Temple's inequality by Wick ordering in two dimensions

(a) A particle in two dimensions has H = −∇² + V with V = x⁴/10 + y⁴/10 − x²y/10 + x² + y² (ħ²/2m = 1). E₀ is its lowest energy. Enclose E₀ from the mean and variance of H in a Gaussian.
(b) As in (a), with V = x⁴/5 + y⁴/10 − x²y/10 + x² + y².

Bounds are rounded outwards (lower ones down, upper ones up), and energy variances are rounded up. Gaps and percentages come from the rounded numbers as printed.

(a) The ground state is unchanged by every reversal of coordinates that keeps V; let E₁ be the next such level. With V₀ = x² + y²,
  V − V₀ = (1/10)(x² − y/2)² + (1/10)(y² − 5/4)² + 9y²/40 − 5/32
V₀'s first such excited state is the one that grows as y times its Gaussian, at 1 + 1 + 2 = 4, so E₁ ≥ 4 − 5/32 > 19/5 = ρ. If E₁ ≥ ρ, then (H − E₀)(H − ρ) ≥ 0, so a state of mean energy η < ρ and variance σ² gives Temple's bounds η − σ²/(ρ − η) ≤ E₀ ≤ η.

If a Gaussian φ² gives x the variance α, the Wick powers :x²: = x² − α, :x³: = x³ − 3αx and :x⁴: = x⁴ − 6αx² + 3α² are orthogonal, with ⟨(:xⁿ:)²⟩ = n!αⁿ. Mixed powers are their products. In them, the constant term of Hφ/φ is η and the rest gives σ².

Take φ = e^(−x²/2 − y²/2), with variances (1/2, 1/2). Then
  Hφ/φ = x⁴/10 + y⁴/10 − x²y/10 + 2
    = (1/10):x⁴: + (1/10):y⁴: − (1/10):x²y: + (3/10):x²: + (3/10):y²: − (1/20):y: + 43/20
  σ² = (1/10)²(3/2) + (1/10)²(3/2) + (1/10)²(1/4) + (3/10)²(1/2) + (3/10)²(1/2) + (1/20)²(1/2) ≤ 0.124
with 36% of that from :x²:. So η = 43/20 and E₀ ≥ 43/20 − 0.124/(19/5 − 43/20) = 6847/3300 > 2.0748.

Take φ = e^(−9x²/16 − 9y²/16), with variances (4/9, 4/9). Then
  Hφ/φ = x⁴/10 + y⁴/10 − x²y/10 − 17x²/64 − 17y²/64 + 9/4
    = (1/10):x⁴: + (1/10):y⁴: − (1/10):x²y: + (1/960):x²: + (1/960):y²: − (2/45):y: + 2303/1080
  σ² = (1/10)²(2048/2187) + (1/10)²(2048/2187) + (1/10)²(128/729) + (1/960)²(32/81) + (1/960)²(32/81) + (2/45)²(4/9) ≤ 0.0214
with 44% of that from :x⁴:. So η = 2303/1080 and E₀ ≥ 2303/1080 − 0.0214/(19/5 − 2303/1080) > 2.1195.

So 2.1195 ≤ E₀ ≤ 2.1325, a gap of 0.61% of the zero-point energy. Numerically (uncertified) E₀ ≈ 2.12993. On the same scale the lower bounds 2.0748 and 2.1195 miss it by 2.6% and 0.49%, and the upper bounds 2.1500 and 2.1325 by 0.94% and 0.12%.

(b) With V₀ = x² + y²,
  V − V₀ = (1/5)(x² − y/4)² + (1/10)(y² − 5/4)² + 19y²/80 − 5/32
V₀'s first such excited state is the one that grows as y times its Gaussian, at 1 + 1 + 2 = 4, so E₁ ≥ 4 − 5/32 > 19/5 = ρ.

Take φ = e^(−3x²/5 − 11y²/20), with variances (5/12, 5/11). Then
  Hφ/φ = x⁴/5 + y⁴/10 − x²y/10 − 11x²/25 − 21y²/100 + 23/10
    = (1/5):x⁴: + (1/10):y⁴: − (1/10):x²y: + (3/50):x²: + (69/1100):y²: − (1/24):y: + 63521/29040
  σ² = (1/5)²(625/864) + (1/10)²(15000/14641) + (1/10)²(125/792) + (3/50)²(25/72) + (69/1100)²(50/121) + (1/24)²(5/11) ≤ 0.0445
with 65% of that from :x⁴:. So η = 63521/29040 and E₀ ≥ 63521/29040 − 0.0445/(19/5 − 63521/29040) > 2.1597.

So 2.1597 ≤ E₀ ≤ 2.1874, a gap of 1.3% of the zero-point energy. Numerically (uncertified) E₀ ≈ 2.18305. On the same scale the lower bound misses it by 1.1%, and the upper by 0.20%.